Moment bounds for two spin-3/2 ions joined by a ligand at 135°

The cluster has eight orbitals and 10 electrons, with model parameters in eV:
- ions A and B: orbitals d₁, d₂ and d₃ at ε = −15; U = 8, J = 1
- ligand L: orbitals x and y at ε = −6; U = 4, J = 1.2
Each atom has Σ εᵢnᵢ + U Σ nᵢ↑nᵢ↓, plus Kanamori's (U − 5J/2)nᵢnⱼ − 2J Sᵢ·Sⱼ + J(c†ᵢ↑c†ᵢ↓cⱼ↓cⱼ↑ + h.c.) for each pair of its orbitals. The hopping −t Σσ (c†ᵢσ cⱼσ + h.c.) has t = 0.74 for A(d₁)–L(x); t = −0.74 for B(d₁)–L(x); t = 0.31 for A(d₁)–L(y) and B(d₁)–L(y).

E(S) is this finite model's lowest energy with total spin S, measured from −72 eV, the rounded minimum without hopping. Do high-degree operators on single atoms or bilinears between atoms give the better lower bound?

Bounds are rounded outwards (lower ones down, upper ones up). Gaps and percentages come from the printed numbers, and those marked ≤ are rounded up.

Writing n(s) for n electrons with spin s, the interacting atoms have these lowest energies at and near their fillings:
- A and B: 2(0) at −23; 2(1) at −25; 3(1/2) at −27; 3(3/2) at −30; 4(0) at −23; 4(1) at −25
- L: 2(0) at −9.2; 2(1) at −11.6; 3(1/2) at −12; 4(0) at −12

Without hopping, a lowest state has 3(3/2) on A, 4(0) on L and 3(3/2) on B, at −30 − 12 − 30. With it, numerical eigenvectors give E(0) ≤ −0.25262, E(1) ≤ −0.25189, E(2) ≤ −0.25043 and E(3) ≤ −0.2482. For certified lower bounds we minimize ⟨H⟩ over symmetric moments that make ⟨X†Y⟩ positive semidefinite for X and Y in one list for the whole cluster, in a state annihilated by Σnᵢ − 10, by the total Sᶻ − S and S⁺, and by operators that lead to an impossible sector. The list always has 1, c, c† and the bilinears within each atom.

One route adds the bilinears between atoms, which gives the D, Q and G conditions. The other makes each interacting atom's density matrix positive, and adds the spin-½ parts of its cubic operators c†cc and quintic ones c†c†ccc, with adjoints, in which just one orbital, a hopping one, appears an odd number of times. For example, with A's orbitals numbered in order, the commutator of c₁↑ with that atom's energy is −15c₁↑ + 8n₁↓c₁↑ + 5n₂↑c₁↑ + 6n₂↓c₁↑ − S⁻₂c₁↓ + c†₁↓c₂↓c₂↑ + 5n₃↑c₁↑ + 6n₃↓c₁↑ − S⁻₃c₁↓ + c†₁↓c₃↓c₃↑. Spin dressing adds Sᶻc↑ + S⁻c↓, with an ion's spin and another atom's hopping electron.

constraints | moments for each S | seconds | E(0) ≥ | E(1) ≥ | E(2) ≥ | gap/|E(0)|
atomic density matrices | 125, 249, 249 | 0.9 | −0.424 | −0.378 | −0.3138 | 68%
those + cubic | 245, 489, 489 | 2.1 | −0.2569 | −0.2564 | −0.2543 | 1.7%
those + cubic + quintic | 885, 1769, 1769 | 26 | −0.2560 | −0.2555 | −0.2534 | 1.3%
DQG | 159, 364, 364 | 1.0 | −0.25326 | −0.25228 | −0.25044 | 0.25%
DQG + atomic density matrices | 201, 447, 447 | 2.6 | −0.25325 | −0.25227 | −0.25044 | 0.25%
both routes | 921, 1887, 1887 | 28 | −0.25274 | −0.25218 | −0.25044 | 0.048%
both + spin dressing | 1124, 2343, 2343 | 49 | −0.25264 | −0.25194 | −0.25044 | ≤0.01%

For the singlet, which hopping takes down to −0.253 eV, the atomic route leaves 5.3 times the gap that DQG does. The trial states put the triplet 0.73 meV above the singlet, and the table proves at least 0.68 meV. These are some uncertified optimal moments for S = 0, each rounded on its own, where a hop is Σσ (c†c + h.c.).

mean of | first row | with cubic | DQG | last row | trial state, symmetrized
electrons in A(d₁) | 1.000 | 1.010 | 1.024 | 1.024 | 1.024
electrons in A(d₂) | 1.020 | 1.008 | 1.000 | 1.000 | 1.000
electrons in L(x) | 1.921 | 1.957 | 1.958 | 1.959 | 1.959
electrons in L(y) | 1.999 | 1.993 | 1.993 | 1.993 | 1.993
electrons in B(d₁) | 1.000 | 1.010 | 1.024 | 1.024 | 1.024
electrons in B(d₂) | 1.020 | 1.008 | 1.000 | 1.000 | 1.000
spin squared on A | 3.681 | 3.704 | 3.707 | 3.708 | 3.708
spin squared on B | 3.681 | 3.704 | 3.707 | 3.708 | 3.708
hop A(d₁)–L(x) | 0.550 | 0.296 | 0.290 | 0.287 | 0.287
hop A(d₁)–L(y) | 0.010 | 0.119 | 0.112 | 0.114 | 0.114
hop L(x)–B(d₁) | −0.550 | −0.296 | −0.290 | −0.287 | −0.287
hop L(y)–B(d₁) | 0.010 | 0.119 | 0.112 | 0.114 | 0.114
spin product of A and B | −3.651 | −3.686 | −3.689 | −3.690 | −3.690

Scaling every hopping changes the comparison as follows.

S | factor | E(S) ≤ | with cubic | gap | DQG | gap
0 | 0.25 | −0.016072 | −0.016093 | ≤0.14% | −0.016077 | ≤0.04%
0 | 0.5 | −0.064054 | −0.06435 | 0.46% | −0.064097 | 0.067%
0 | 2 | −0.9621 | −1.0137 | 5.4% | −0.9699 | 0.81%
0 | 4 | −3.3638 | −3.712 | 10% | −3.4213 | 1.7%
1 | 0.25 | −0.016069 | −0.016090 | 0.13% | −0.016072 | ≤0.02%
1 | 0.5 | −0.064004 | −0.06431 | 0.48% | −0.064031 | ≤0.05%
1 | 2 | −0.9535 | −1.0069 | 5.6% | −0.9585 | 0.52%
1 | 4 | −3.3105 | −3.677 | 11% | −3.3538 | 1.3%
2 | 0.25 | −0.016063 | −0.016081 | 0.11% | −0.016064 | ≤0.01%
2 | 0.5 | −0.063905 | −0.06417 | 0.41% | −0.063907 | ≤0.01%
2 | 2 | −0.93594 | −0.9819 | 4.9% | −0.93597 | ≤0.01%
2 | 4 | −3.18738 | −3.505 | 10% | −3.18761 | ≤0.01%